The order of the levels of a Song–Lin-type potential for bottomonium

In the continuum in three dimensions, H = −0.2∇² + V(r), in GeV and GeV⁻¹, for two quarks of mass 5, with V(r) = −0.6/√r + 0.5√r. A level's label starts with its number of radial nodes plus one. In what order do the lowest levels come, and how short a proof does each step have?

Bounds are rounded outwards (lower ones down, upper ones up), and each staircase's heights away from the curve that it bounds, sometimes with an extra margin. Gaps between levels come from the printed numbers.

At a fixed energy ε, w = √r times the radial function obeys w″ = Qw in the variable ln r, with Q = (ℓ + ½)² + 5r²(V − ε). By Sturm's theorem its zeros count the sector's levels below ε, and raising Q can only remove zeros. So a staircase above Q can prove that one level is below ε, and a staircase below Q that the next is above. The table lists consecutive levels from a validated integration, with the running number of states, not counting spin. It then gives the uncertified kinetic energy, the gap to the next level, between the middles of their intervals and relative to the lower one's kinetic energy, a separating ε, and the fewest steps found for the two staircases, with at most 60 each and round radii.

level | E between | states | ⟨T⟩ | gap | ε | steps
1s | 0.1900 and 0.1901 | 1 | 0.285 | 119% | 0.4 | 5 + 3
1p | 0.5292 and 0.5293 | 4 | 0.286 | 42% | 0.57 | 14 + 11
2s | 0.6495 and 0.6496 | 5 | 0.302 | 32% | 0.72 | 15 + 11
1d | 0.7447 and 0.7448 | 10 | 0.299 | 30% | 0.79 | 10 + 14
2p | 0.8357 and 0.8358 | 13 | 0.313 | 23% | 0.89 | 15 + 12
1f | 0.9091 and 0.9092 | 20 | 0.314 | 5.1% | – | none found
3s | 0.9251 and 0.9252 | 21 | 0.327 | 18% | 0.97 | 28 + 42
2d | 0.9842 and 0.9843 | 26 | 0.326 | 19% | 1.03 | 15 + 13
1g | 1.0447 and 1.0448 | 35 | 0.329 | – | – | –

Two of these pairs of staircases are written out below. On a step of height ±k², let a be k times its length in ln r. Then y = w′/w becomes k(y + k tanh a)/(k + y tanh a) for +k², and k(y − k tan a)/(k + y tan a) for −k². A finite first step starts w at y = k, and the last step adds a zero if it's entered with y < −k. A wall is an infinitely high step, which starts w at zero or ends the count. Each row gives the radius where a step ends, its height (proved in interval arithmetic), a, the new y and the zeros so far. The proof itself uses unrounded a and y.

For 1p < 0.57, Q = 2.25 − 3r^(3/2) − 2.85r² + 2.5r^(5/2), and a staircase above Q must give at least one zero:
r | height | a | y | zeros
0.46 | 2.26 | – | 1.503 | 0
0.68 | 1.07 | 0.4043 | 1.220 | 0
0.87 | 0.21 | 0.1129 | 0.9786 | 0
1.05 | −0.57 | 0.1420 | 0.7346 | 0
1.25 | −1.29 | 0.1980 | 0.4485 | 0
1.45 | −2.02 | 0.2109 | 0.1350 | 0
1.65 | −2.65 | 0.2103 | −0.2088 | 0
2.35 | −3.12 | 0.6247 | −1.620 | 0
2.65 | −2.12 | 0.1749 | −2.338 | 0
3 | −0.01 | 0.01241 | −3.294 | 0
3.4 | 3.79 | 0.2437 | −4.749 | 0
4 | 12.66 | 0.5783 | −9.517 | 0
5.6 | 58.65 | 2.577 | 8.522 | 1
∞ | wall | – | – | 1

For 2s > 0.57, Q = 0.25 − 3r^(3/2) − 2.85r² + 2.5r^(5/2), and a staircase below Q must give at most one zero:
r | height | a | y | zeros
0.096 | 0.14 | – | 0.3742 | 0
0.2 | −0.09 | 0.2202 | 0.2400 | 0
0.31 | −0.41 | 0.2806 | 0.05006 | 0
0.43 | −0.82 | 0.2963 | −0.2226 | 0
0.55 | −1.28 | 0.2785 | −0.5786 | 0
0.7 | −1.88 | 0.3307 | −1.227 | 0
0.95 | −2.91 | 0.5209 | −3.756 | 0
2.9 | −5.5 | 2.617 | −1.246 | 1
3.5 | −2.73 | 0.3107 | −2.344 | 1
4.3 | 2.98 | 0.3554 | −3.270 | 1
∞ | 16.65 | – | k ≈ 4.080 | 1

For 1d < 0.79, Q = 6.25 − 3r^(3/2) − 3.95r² + 2.5r^(5/2), and a staircase above Q must give at least one zero:
r | height | a | y | zeros
0.96 | 6.26 | – | 2.502 | 0
1.35 | 2.05 | 0.4881 | 1.759 | 0
1.65 | −0.36 | 0.1204 | 1.245 | 0
1.95 | −2.11 | 0.2427 | 0.7303 | 0
2.25 | −3.66 | 0.2738 | 0.1743 | 0
3.4 | −4.88 | 0.9120 | −2.431 | 0
4 | −0.94 | 0.1576 | −4.298 | 0
4.8 | 9.89 | 0.5734 | −9.130 | 0
6.6 | 63.1 | 2.530 | 9.541 | 1
∞ | wall | – | – | 1

For 2p > 0.79, Q = 2.25 − 3r^(3/2) − 3.95r² + 2.5r^(5/2), and a staircase below Q must give at most one zero:
r | height | a | y | zeros
0.42 | 1.02 | – | 1.010 | 0
0.6 | 0.13 | 0.1286 | 0.7775 | 0
0.75 | −0.71 | 0.1880 | 0.5250 | 0
0.9 | −1.6 | 0.2306 | 0.2078 | 0
1.05 | −2.51 | 0.2442 | −0.1811 | 0
1.2 | −3.44 | 0.2477 | −0.6665 | 0
1.4 | −4.67 | 0.3331 | −1.583 | 0
1.7 | −6.4 | 0.4912 | −4.414 | 0
3.6 | −9.99 | 2.371 | −0.5728 | 1
4.1 | −7.96 | 0.3669 | −1.797 | 1
4.6 | −3.97 | 0.2293 | −2.866 | 1
5.2 | 2.52 | 0.1946 | −3.921 | 1
6.4 | 14.02 | 0.7775 | −4.663 | 1
∞ | 50.93 | – | k ≈ 7.137 | 1